Delsarte–Yudin bounds for 66 particles on the sphere S⁴ with the Coulomb repulsion 1/r

N = 66 classical particles lie on the unit sphere in ℝ⁵, and r is the chord between two. The energy E sums 1/r over all 2145 pairs, and E₀ is its minimum.

Bounds are rounded outwards (lower ones down, upper ones up). Gaps come from the printed bounds, and shares of the gap are rounded so that they add up.

With t = x·y = 1 − r²/2, a pair has f(t) = 1/(2 − 2t)^(1/2). The zonal polynomials of S⁴ are P₁ = t, P₂ = (5t² − 1)/4, P₃ = (7t³ − 3t)/4, P₄ = (21t⁴ − 14t² + 1)/8, P₅ = (33t⁵ − 30t³ + 5t)/8, P₆ = (429t⁶ − 495t⁴ + 135t² − 5)/64, … By the addition theorem, each structure factor S_k = 1 + (1/33) Σ_pairs P_k(t) is a sum of squares. For h = Σ c_k P_k,
E = 2178 c₀ − 33 h(1) + Σ_pairs (f − h) + 33 Σ_(k≥1) c_k S_k,
so E₀ ≥ 2178 c₀ − 33 h(1) if h ≤ f and c₁, c₂, … ≥ 0.

Where should h touch f? The uniform moments are ⟨t^j⟩ = 0, 1/5, 0, 3/35, 0, 1/21, 0, … If S₁ to S_m vanished, a particle's 65 partners would have Σ t^j = 66⟨t^j⟩ − 1 = −1, 61/5, −1, 163/35, −1, 15/7, −1, … up to j = m. Rule m, the Gauss or Radau quadrature for these sums, puts w partners at each root t of a polynomial. As f's derivatives are nonnegative, its Hermite interpolant there is an h ≤ f. Each has c_k ≥ 0, and proves E₀ ≥ 33 Σ w f. The last column is the rule's own 1 + Σ w P_(m+1)(t), which no real configuration can make negative. All entries are calculated from the unrounded t and w.
m | polynomial | t (w) | f(t) | lower bound | S_(m+1)
1 | 65t + 1 | −0.015 (65) | 0.7017 | 1505 | −15
2 | (t + 1)(40t − 7) | −1 (10.53), 7/40 (54.47) | 0.5000, 0.7785 | 1573.0 | −16
3 | 75t² + 5t − 14 | −7/15 (31.15), 2/5 (33.85) | 0.5839, 0.9129 | 1619.8 | −6.1
4 | (t + 1)(49t² − 9t − 7) | −1 (2.98), −0.297 (35.79), 0.481 (26.23) | 0.5000, 0.6209, 0.9813 | 1631.90 | −5.7
5 | 161t³ + 35t² − 59t − 5 | −0.686 (13.03), −0.082 (32.67), 0.551 (19.3) | 0.5446, 0.6797, 1.055 | 1638.72 | −1.7
6 | (t + 1)(189t³ + 7t² − 63t − 1) | −1 (0.88), −0.588 (16.34), −0.016 (30.19), 0.567 (17.58) | 0.5000, 0.5611, 0.7016, 1.075 | 1639.803 | 0.59
At m = 7, 84t⁴ + 105t³ − 21t² − 35t − 1 has a root outside (−1, 1). Rule 6 has S₈ = 5.8, S₉ = −0.40, S₁₀ = −0.67, S₁₁ = 0.34, S₁₂ = 2.2.

For an explicit h of degree 5, round the nodes to −0.7, −0.7, −0.1, −0.1, 0.55, 0.55 (doubled where h is tangent). Calculated unrounded and shown to 5 decimals, f's divided differences are
order 0: 0.54233, 0.54233, 0.6742, 0.6742, 1.05409, 1.05409
order 1: 0.15951, 0.21979, 0.30645, 0.58445, 1.17121
order 2: 0.10047, 0.14444, 0.42769, 0.90271
order 3: 0.07329, 0.2266, 0.73081
order 4: 0.12265, 0.40337
order 5: 0.22458
h = 0.54233 + 0.15951(t + 0.7) + 0.10047(t + 0.7)² + 0.07329(t + 0.7)²(t + 0.1) + 0.12265(t + 0.7)²(t + 0.1)² + 0.22458(t + 0.7)²(t + 0.1)²(t − 0.55)
= 0.7068 + 0.34734t + 0.23487t² + 0.24706t³ + 0.35846t⁴ + 0.22458t⁵
= 0.7845 + 0.50669 P₁ + 0.37907 P₂ + 0.25784 P₃ + 0.13655 P₄ + 0.05444 P₅.
Here f − h = (t + 0.7)²(t + 0.1)²(t − 0.55)² f⁽⁶⁾(ξ)/720 ≥ 0, h(1) = 2.1191 and E₀ ≥ 1638.7.

Rule 6 violates S₉ ≥ 0. Linear programs go further, with h ≤ f proved in interval arithmetic.
degree | k > 6 held at S_k ≈ 0 | nearest shells t (w) with w ≥ 0.01, uncertified | lower bound | next S_k ≤ −0.002 (k ≤ 22) | seconds
9 | 9 | −0.583 (16.37), −0.014 (30.06), 0.567 (17.55) | 1639.819 | S₁₀ = −1.1 | 0.07
10 | 9, 10 | −0.357 (6.81), 0.008 (27.64), 0.57 (17.27) | 1639.907 | S₁₁ = −0.40 | 0.08
11 | 9, 10, 11 | −0.259 (7.88), 0.023 (25.33), 0.571 (17.16) | 1639.936 | – | 0.08

The best of 1000 numerical descents has, numerically, 48 kinds of site, with t from −0.995 to 0.670. Its verified energy gives 1639.936 ≤ E₀ ≤ 1640.720. Random positions average 1716.00, so the correlation energy (the amount that the upper bound saves) is 75.28. Relative to the correlation energy, the gap is 180% at degree 1, 90% at 2, 28% at 3, 12% at 4, 2.7% at 5, 1.2% at 6, 1.2% at 9, 1.1% at 10 and 1.0% at 11.

Of the remaining gap of 0.784, Σ (f − h) supplies 57.6% (all shares are uncertified, and from unrounded values). Here the trial's pairs are assigned to the relaxed optimum's nearest shell in t:
r | partners, relaxed | partners, trial | share of gap
0.927 | 17.2 | 17.76 | 47.6%
1.398 | 25.3 | 23.06 | 6.2%
1.587 | 7.88 | 10.06 | 0.5%
1.798 | 13.8 | 12.88 | 2.2%
1.995 | 0.84 | 1.24 | 1.1%
The S_k supply 42.4%. Forbidding P_k at degree 11 adds the last column to the relative gap. A 0 means zero within the solvers' tolerance.
k | c_k | relaxed S_k | trial S_k | share of gap | loss
1 | 0.514 | 0 | 5.6×10⁻⁹ | under 0.1% | 562%
2 | 0.395 | 0 | 0.00016 | 0.3% | 154%
3 | 0.278 | 0 | 0.00053 | 0.6% | 71%
4 | 0.166 | 0 | 0.0072 | 5.0% | 24%
5 | 0.0766 | 0 | 0.012 | 3.9% | 8.9%
6 | 0.0216 | 0 | 0.11 | 10.4% | 1.0%
7 | 0 | 0.99 | 1.8 | 0% | 0
8 | 0 | 4.8 | 3.0 | 0% | 0
9 | 0.00408 | 0 | 0.60 | 10.3% | 0.051%
10 | 0.00530 | 0 | 0.27 | 6.1% | 0.16%
11 | 0.00259 | 0 | 0.53 | 5.8% | 0.039%

No slack term can exceed the gap, so a ground state has every r ≥ 0.36 (by interval bounds on the last f − h; the trial's least is 0.812) and S₁ ≤ 0.784/(33c₁) ≤ 0.047, or |Σx| ≤ 1.8.